Delsarte–Yudin and Cohn–Woo three-point bounds for 61 particles on the sphere S⁶ with the image-screened repulsion 1/r − 1/√(r² + 1.44)

N = 61 classical particles lie on the unit sphere in ℝ⁷, and r is the chord between two. The energy E sums 1/r − 1/√(r² + 1.44) over all 1830 pairs, and E₀ is its minimum.

Bounds are rounded outwards (lower ones down, upper ones up). The percentages that pairs and triples leave or close come from the printed bounds, and shares of the slack are rounded so that they add up.

Write 1/r − 1/√(r² + 1.44) as f(t), with t = x·y = 1 − r²/2. The zonal polynomials of S⁶ are P₁ = t, P₂ = (7t² − 1)/6, P₃ = (3t³ − t)/2, P₄ = (33t⁴ − 18t² + 1)/16, P₅ = (143t⁵ − 110t³ + 15t)/48, P₆ = (143t⁶ − 143t⁴ + 33t² − 1)/32, … By the addition theorem, each structure factor S_k = 1 + (2/61) Σ_pairs P_k(t) is a sum of squares. For h = Σ c_k P_k,
E = 1860.5 c₀ − 30.5 h(1) + Σ_pairs (f − h) + 30.5 Σ_(k≥1) c_k S_k,
so E₀ ≥ 1860.5 c₀ − 30.5 h(1) if h ≤ f and c₁, c₂, … ≥ 0.

Where should h touch f? The uniform moments are ⟨t^j⟩ = 0, 1/7, 0, 1/21, 0, 5/231, … If S₁ to S_m vanished, a particle's 60 partners would have Σ t^j = 61⟨t^j⟩ − 1 = −1, 54/7, −1, 40/21, −1, 74/231, … up to j = m. Rule m, the Gauss or Radau quadrature for these sums, puts w partners at each root t of a polynomial. As f's derivatives are nonnegative, its Hermite interpolant there is an h ≤ f. Each has c_k ≥ 0, and proves E₀ ≥ 30.5 Σ w f. The last column is the rule's own 1 + Σ w P_(m+1)(t), which no real configuration can make negative. All entries are calculated from the unrounded t and w.
m | polynomial | t (w) | f(t) | lower bound | S_(m+1)
1 | 60t + 1 | −0.017 (60) | 0.1647 | 301.4 | −9.0
2 | (t + 1)(413t − 47) | −1 (7.03), 0.114 (52.97) | 0.07125, 0.1932 | 327.4 | −8.9
3 | 371t² + 42t − 47 | −0.417 (26.68), 0.304 (33.32) | 0.1103, 0.2533 | 347.17 | −1.7
4 | (t + 1)(423t² − 10t − 47) | −1 (1.17), −0.322 (30.19), 0.345 (28.63) | 0.07125, 0.1202, 0.2708 | 349.756 | −0.41
5 | 78t³ + 63t² − 12t − 7 | −0.866 (2.23), −0.294 (30.03), 0.352 (27.73) | 0.07795, 0.1233, 0.2740 | 350.019 | 3.1
At m = 6, the rule has a root outside (−1, 1). Rule 5 has S₇ = 1.4, S₈ = −0.19, S₉ = 0.87, S₁₀ = 1.3, S₁₁ = 1.2. Imposing S_k ≥ 0 up to k = 20 gives 350.024.

For an explicit h of degree 5, round the nodes to −0.85, −0.85, −0.3, −0.3, 0.35, 0.35 (doubled where h is tangent). Calculated unrounded and shown to 6 decimals, f's divided differences are
order 0: 0.078794, 0.078794, 0.122655, 0.122655, 0.272936, 0.272936
order 1: 0.054693, 0.079747, 0.11538, 0.231201, 0.454177
order 2: 0.045552, 0.064787, 0.178186, 0.34304
order 3: 0.034973, 0.094499, 0.253621
order 4: 0.049605, 0.132602
order 5: 0.069164
h = 0.078794 + 0.054693(t + 0.85) + 0.045552(t + 0.85)² + 0.034973(t + 0.85)²(t + 0.3) + 0.049605(t + 0.85)²(t + 0.3)² + 0.069164(t + 0.85)²(t + 0.3)²(t − 0.35)
= 0.167427 + 0.19463t + 0.202604t² + 0.220131t³ + 0.184475t⁴ + 0.069164t⁵
= 0.205155 + 0.278486 P₁ + 0.259909 P₂ + 0.182223 P₃ + 0.089442 P₄ + 0.023216 P₅.
Here f − h = (t + 0.85)²(t + 0.3)²(t − 0.35)² f⁽⁶⁾(ξ)/720 ≥ 0, h(1) = 1.03843 and E₀ ≥ 350.01.

Could real particles follow rule 5? Call its shells A, B, C. The polynomials ℓ_a = Σ ℓ_ak P_k that are 1 on shell a and 0 on the others are 0.0563 − 0.0833 P₁ + 1.2318 P₂, 0.4387 − 1.3897 P₁ − 2.3203 P₂, 0.5049 + 1.473 P₁ + 1.0885 P₂. Sums of their products would be uniform averages, so a pair in shell c, at t, would carry 61 Σ ℓ_ak ℓ_bk P_k(t)/n_k − ℓ_a(1)δ_bc − ℓ_b(1)δ_ac triangles with the other sides a and b, where n_k = 1, 7, 27 counts harmonics. The table uses the unrounded t and ℓ, and takes each triangle on one of its sides.
ab on c | Gram determinant | count
AA on A | −2.545 | 0.157
AB on A | −1.026 | −0.664
AC on A | −0.095 | 1.737
BB on A | −0.073 | 5.779
BC on A | 0.219 | 24.919
CC on A | −0.212 | 1.079
BB on B | 0.689 | 12.534
BC on B | 0.764 | 16.072
CC on B | 0.592 | 9.812
CC on C | 0.715 | 16.022
The count is negative for AB on A. The count is positive, although a negative determinant forbids the triangle, for AA on A, AC on A, BB on A and CC on A.

For three distinct particles x, y, z let u = x·y, v = x·z, p = y·z − uv and q = (1 − u²)(1 − v²). The zonal polynomials of the azimuths about x become Q₀ = 1, Q₁ = p, Q₂ = (6p² − q)/5, Q₃ = (8p³ − 3pq)/5, Q₄ = (80p⁴ − 48p²q + 3q²)/35, Q₅ = (24p⁵ − 20p³q + 3pq²)/7, … Averaged over triples, M_k[i, j] = 59⟨u^i v^j Q_k⟩ + ⟨u^(i+j) (1 − u²)^k⟩ is positive semidefinite, by the same addition theorem, and the Gram determinant requires q ≥ p². A semidefinite program adds this up to total degree D, and interval arithmetic verifies its bound.
D | moments | nearest shells t (w) with w > 0.06, uncertified | lower bound | seconds
10 | 66 | −1 (0.7), −0.87 (0.6), −0.45 (9.5), −0.24 (22), 0.36 (27.2) | 350.116 | 0.4
12 | 101 | …, −0.94 (0.6), −0.43 (12.5), −0.23 (18.2), 0.14 (2.4), 0.36 (25.7) | 350.177 | 3.5
14 | 146 | …, −0.49 (3.3), −0.34 (20.3), −0.12 (8), 0.24 (4.1), 0.37 (23.2) | 350.205 | 7.6
16 | 203 | …, −0.37 (23.4), −0.15 (3.4), −0.01 (6.1), 0.34 (15.6), 0.39 (10.2) | 350.232 | 37

The best of 1000 numerical descents has, numerically, 13 kinds of site, with t from −1 to 0.509. Its verified energy gives 350.232 ≤ E₀ ≤ 350.532. Random positions average 388.06, so the correlation energy (the amount that the upper bound saves) is 37.53. Pairs alone leave 1.4% of the correlation energy. Triples close 18.1% of that at D = 10, 30.1% at D = 12, 35.6% at D = 14 and 40.9% at D = 16, leaving 0.80%.

At D = 12 the gain over pairs (uncertified) falls to 82% without M₀, 45% without M₁, 52% without M₂ and 75% without M₃. It stays above 95% without any one of q ≥ p², M₄ and M₅. These tests don't cover the other constraints. At D = 16, S₁ to S₉ are 0, 0.00018, 0, 0.00064, 0.020, 3.5, 0.15, 1.2, 0.053 in the relaxed optimum (where 0 means under 10⁻⁴) and 2.1×10⁻⁷, 0.00072, 0.0014, 0.047, 0.043, 3.5, 0.065, 1.2, 0.048 in the trial. On the trial, the certificate's slack comes from penalized triangles (33%), M₄ (22%), M₃ (18%), M₂ (17%) and smaller terms (10%). No pair's slack can exceed the gap, so interval bounds on it show that a ground state has every r ≥ 0.34.